Anticommutation bounds for the Kitaev–Γ model on a 7-site fragment of the body-centred cubic lattice

With Pauli matrices X, Y, Z on 7 sites, H is the sum of
3XᵢXⱼ + YᵢZⱼ + ZᵢYⱼ on i–j = 2–3, 4–5
3YᵢYⱼ + XᵢZⱼ + ZᵢXⱼ on i–j = 2–4, 3–6, 5–7
3ZᵢZⱼ + XᵢYⱼ + YᵢXⱼ on i–j = 1–2, 3–5, 4–6
Bound its lowest eigenvalue E₀.

Bounds, including those on the stars' eigenvalues, are rounded outwards (lower ones down, upper ones up). Percentages come from the printed bounds.

The 24 terms alone give E₀ ≥ −8×3 − 16×1 = −40. If strings P anticommute in pairs, (Σ cP)² = Σ c². Split H into such groups, and add up their minima:
  3X₂X₃ + 3Y₂Y₄ + 3Z₁Z₂ ≥ −√27
  Y₂Z₃ + Z₂X₄ + Y₁X₂ ≥ −√3
  Z₂Y₃ + X₂Z₄ + X₁Y₂ ≥ −√3
  3X₄X₅ + 3Y₅Y₇ + 3Z₃Z₅ ≥ −√27
  Y₄Z₅ + X₅Z₇ + X₃Y₅ ≥ −√3
  Z₄Y₅ + Z₅X₇ + Y₃X₅ ≥ −√3
  3Y₃Y₆ + 3Z₄Z₆ ≥ −√18
  X₃Z₆ + Y₄X₆ ≥ −√2
  Z₃X₆ + X₄Y₆ ≥ −√2
So E₀ ≥ −2×√27 − 4×√3 − √18 − 2×√2 ≥ −24.392.

Or split H into stars, each with half of each of one site's bonds. Their lowest eigenvalues are at least −1.501 for {1,7}, −3.062 for {2,3,4,5} and −2.373 for {6}, so E₀ ≥ −17.623.

From above, take a stabilizer state with Z₂Y₃ = X₄X₅ = Z₂X₄ = Y₃Y₆ = X₅Z₇ = Z₁Z₂ = −1. Then Y₃X₅ = Z₂Y₃·X₄X₅·Z₂X₄ = −1 and X₄Y₆ = Z₂Y₃·Z₂X₄·Y₃Y₆ = −1. The other 16 terms average 0, as each anticommutes with one of these (X₂X₃ with Z₂X₄, Y₂Z₃ with Z₂X₄, Y₄Z₅ with Z₂X₄, Z₄Y₅ with Z₂X₄, Y₂Y₄ with Z₂Y₃, X₂Z₄ with Z₂Y₃, X₃Z₆ with Z₂Y₃, Z₃X₆ with Z₂Y₃, …). So E₀ ≤ −3×3 − 5×1 = −14.

Diagonalization certifies −15.75286 ≤ E₀ ≤ −15.75285. Relative to that upper bound, the groups are 55% off, the stars 12% and the stabilizer state 11%. A moment bound minimizes ⟨H⟩ requiring only ⟨O†O⟩ ≥ 0, for O in the span of 1 and:
  the 21 single Paulis (63 moments after symmetry): no gain over −40
  the 24 terms, knowing only which anticommute (Lovász): E₀ ≥ −24.143, 53% off
  the terms, with their true products (174 moments): E₀ ≥ −16.897, 7.3% off
  + all strings on a site or bond (315 moments): E₀ ≥ −16.307, 3.5% off
  + products of touching terms (888 moments, 0.9 s): E₀ ≥ −15.7585, 0.036% off
  + products of any two terms (1515 moments, 6 s): E₀ ≥ −15.75286, <0.001% off

Uncertified means of each type of term:
term | Lovász | last relaxation | a ground state
XX | −0.500 | −0.515 | −0.515
YZ | −0.500 | 0.287 | 0.287
ZY | −0.500 | −0.675 | −0.675
YY | −0.638 | −0.527 | −0.527
XZ | −0.638 | −0.446 | −0.446
ZX | −0.638 | 0.046 | 0.046
ZZ | −0.638 | −0.527 | −0.527
XY | −0.638 | −0.221 | −0.221
YX | −0.638 | −0.178 | −0.178